Magnetization steps of spins 1 on a 14-site fragment of the face-centred cubic lattice

All 14 sites have spin s = 1. H = Σ J Sᵢ·Sⱼ over 23 bonds:
J = 1 on 1–2, 1–3, 2–3, 3–4, 4–6, 4–7, 4–8, 4–9, 4–11, 5–7, 5–9, 6–8, 6–10, 6–11, 7–9, 7–11, 8–10, 8–11, 9–11, 11–12, 12–13, 12–14, 13–14
Bound the lowest energy E(S) of each total spin. With M the total Sᶻ, which M are provably the ground state's in H − hM?

Bounds on E(S) are rounded outwards (lower ones down, upper ones up), and the largest ε is rounded up. Gaps, steps and percentages come from the printed numbers.

The polarized state has E(14) = 23×1 = 23. A magnon Σ uᵢS⁻ᵢ lowers this by ε if εuᵢ = Σⱼ J sⱼ(uᵢ − uⱼ). Here Σⱼ J sⱼ is 2 on {1,2,5,10,13,14}, 3 on {3,12}, 6 on {4,11} and 4 on {6,7,8,9}, which leads to ε(ε − 1)(ε − 3)²(ε − 4)(ε − 5)²(ε³ − 11ε² + 28ε − 6)(ε⁴ − 14ε³ + 61ε² − 92ε + 28) = 0. The largest ε is the top root of ε⁴ − 14ε³ + 61ε² − 92ε + 28, just under 7.2942. With each spin split into 2s spins 1/2, magnons are bosons whose hard cores and SᶻSᶻ repulsion (J > 0) only raise the energy, so E(14 − k) ≥ 23 − 7.2942k, and ε is the saturation field.

For S = 10, split H − 5M into solvable pieces and their symmetry images, whose minima add up to a lower bound. S(A) sums the spins on the sites A, and a ⊗ b → c gives the sizes of two spins and of their sum. M′ is a piece's own M:
  S₅·S₇ − 2M′ is least at 1 ⊗ 1 → 1: −1 − 2×1 = −3; likewise S₅·S₉, S₆·S₁₀ and S₈·S₁₀
  0.25 S₄·S(3,6) − 0.5M′ is least at 1 ⊗ 2 → 1: 0.25×(−3) − 0.5×1 = −1.25 [8 images]
  0.5 S(1,2,3)² − 3M′ is least at spin 2: 0.5×6 − 3×2 = −3; likewise S(12,13,14)²
  0.125 S(4,6,8)² − 0.5M′ is least at spin 1: 0.125×2 − 0.5×1 = −0.25; likewise S(4,7,9)², S(6,8,11)² and S(7,9,11)²
  0.25 S(4,6,8,11)² − M′ is least at spin 1: 0.25×2 − 1×1 = −0.5; likewise S(4,7,9,11)²
Bonds in several pieces get their full J: 4×0.25 = 1 on 3–4; 0.5 + 2×0.25 = 1 on 4–6, 6–8; 2×0.5 = 1 on 4–11 (and bonds equivalent by symmetry). The pieces' fields total 3 on 1, 2, 13, 14; 3 + 4×0.5 = 5 on 3, 12; 2×1 + 6×0.5 = 5 on 4, 11; 2×2 = 4 on 5, 10; 2 + 1 + 4×0.5 = 5 on 6, 7, 8, 9. The field missing on single spins costs at most 4×2×1 + 2×1×1 = 10. Subtract the squares' s(s+1) terms, 13. The sum is −4×3 − 8×1.25 − 2×3 − 4×0.25 − 2×0.5 − 10 − 13 = −53, so at M = S, E(S) ≥ −53 + 5S.

A moment bound minimizes ⟨H⟩ requiring only ⟨O†O⟩ ≥ 0 for spin polynomials O of a given degree (at degree 3, scalars and vectors on connected sites), and that S² acts as S(S+1) in the moments used. From degree 2 it also uses two facts about a sector's lowest state: ⟨[H, Sᵢ·Sⱼ×Sₖ]⟩ = 0, and ⟨[O, [H, O]]⟩ ≥ 0 for O = Σ c Sᵢ·Sⱼ. At S = 10 the sizes are 21 (<0.1 s), 470 (0.3 s) and 1212 (2 s) moments. Certified bounds on E(S), with the pieces retuned for each S:
S | multiplets | magnons ≥ | pieces ≥ | degree 1 ≥ | degree 2 ≥ | degree 3 ≥ | trial ≤
13 | 13 | 15.705 | 14.875 | −0.149 | 15.619 | 15.705 | 15.706
12 | 91 | 8.411 | 7.500 | −4.546 | 9.185 | 9.284 | 9.293
11 | 441 | 1.117 | 2.000 | −8.453 | 3.674 | 3.858 | 3.888
10 | 1638 | −6.177 | −3.000 | −11.923 | −0.911 | −0.676 | −0.628
9 | 4914 | −13.471 | −7.250 | −14.988 | −4.509 | −4.187 | −4.053
8 | 12,285 | −20.766 | −11.000 | −17.662 | −7.627 | −7.272 | −7.096
7 | 26,091 | −28.060 | −14.250 | −19.973 | −10.348 | −9.986 | −9.809
6 | 47,619 | −35.354 | −17.000 | −21.985 | −12.687 | −12.340 | −12.168
5 | 75,075 | −42.648 | −19.000 | −23.707 | −14.684 | −14.356 | −14.152
4 | 102,102 | −49.942 | −20.546 | −25.140 | −16.365 | −16.063 | −15.795
3 | 118,482 | −57.237 | −22.000 | −26.285 | −17.733 | −17.478 | −17.319
2 | 113,841 | −64.531 | −23.000 | −27.143 | −18.777 | −18.587 | −18.445
1 | 83,097 | −71.825 | −24.000 | −27.715 | −19.471 | −19.299 | −19.200
0 | 30,537 | −79.119 | −24.000 | −28.001 | −19.697 | −19.627 | −19.620

Relative to the spectrum's width, about 23 + 19.62 = 42.62, the worst gaps to the trial energies are 140% for magnons (at S = 0), 11% for pieces (at S = 5), 37% for degree 1 (at S = 13), 1.3% for degree 2 (at S = 4) and 0.63% for degree 3 (at S = 4).

M = S is lowest wherever its trial energy − hS is below the lower bound − hS′ of every other spin S′. That proves these steps below saturation:
  M = 0 between h = 0 and −19.299 + 19.62 = 0.321
  M = 1 between h = −19.2 + 19.627 = 0.427 and −18.587 + 19.2 = 0.613
  M = 2 between h = −18.445 + 19.299 = 0.854 and −17.478 + 18.445 = 0.967
  M = 7 between h = −9.809 + 12.34 = 2.531 and −7.272 + 9.809 = 2.537
  M = 8 between h = −7.096 + 9.986 = 2.89 and −4.187 + 7.096 = 2.909
  M = 9 between h = −4.053 + 7.272 = 3.219 and −0.676 + 4.053 = 3.377
  M = 10 between h = −0.628 + 4.187 = 3.559 and 3.858 + 0.628 = 4.486
  M = 11 between h = 3.888 + 0.676 = 4.564 and 9.284 − 3.888 = 5.396
  M = 12 between h = 9.293 − 3.858 = 5.435 and 15.705 − 9.293 = 6.412
  M = 13 between h = 15.706 − 9.284 = 6.422 and 23 − 15.706 = 7.294
The widest of these, at 6/7 of the full M, spans 13% of the saturation field. The table leaves M = 3, 4, 5 and 6 undecided.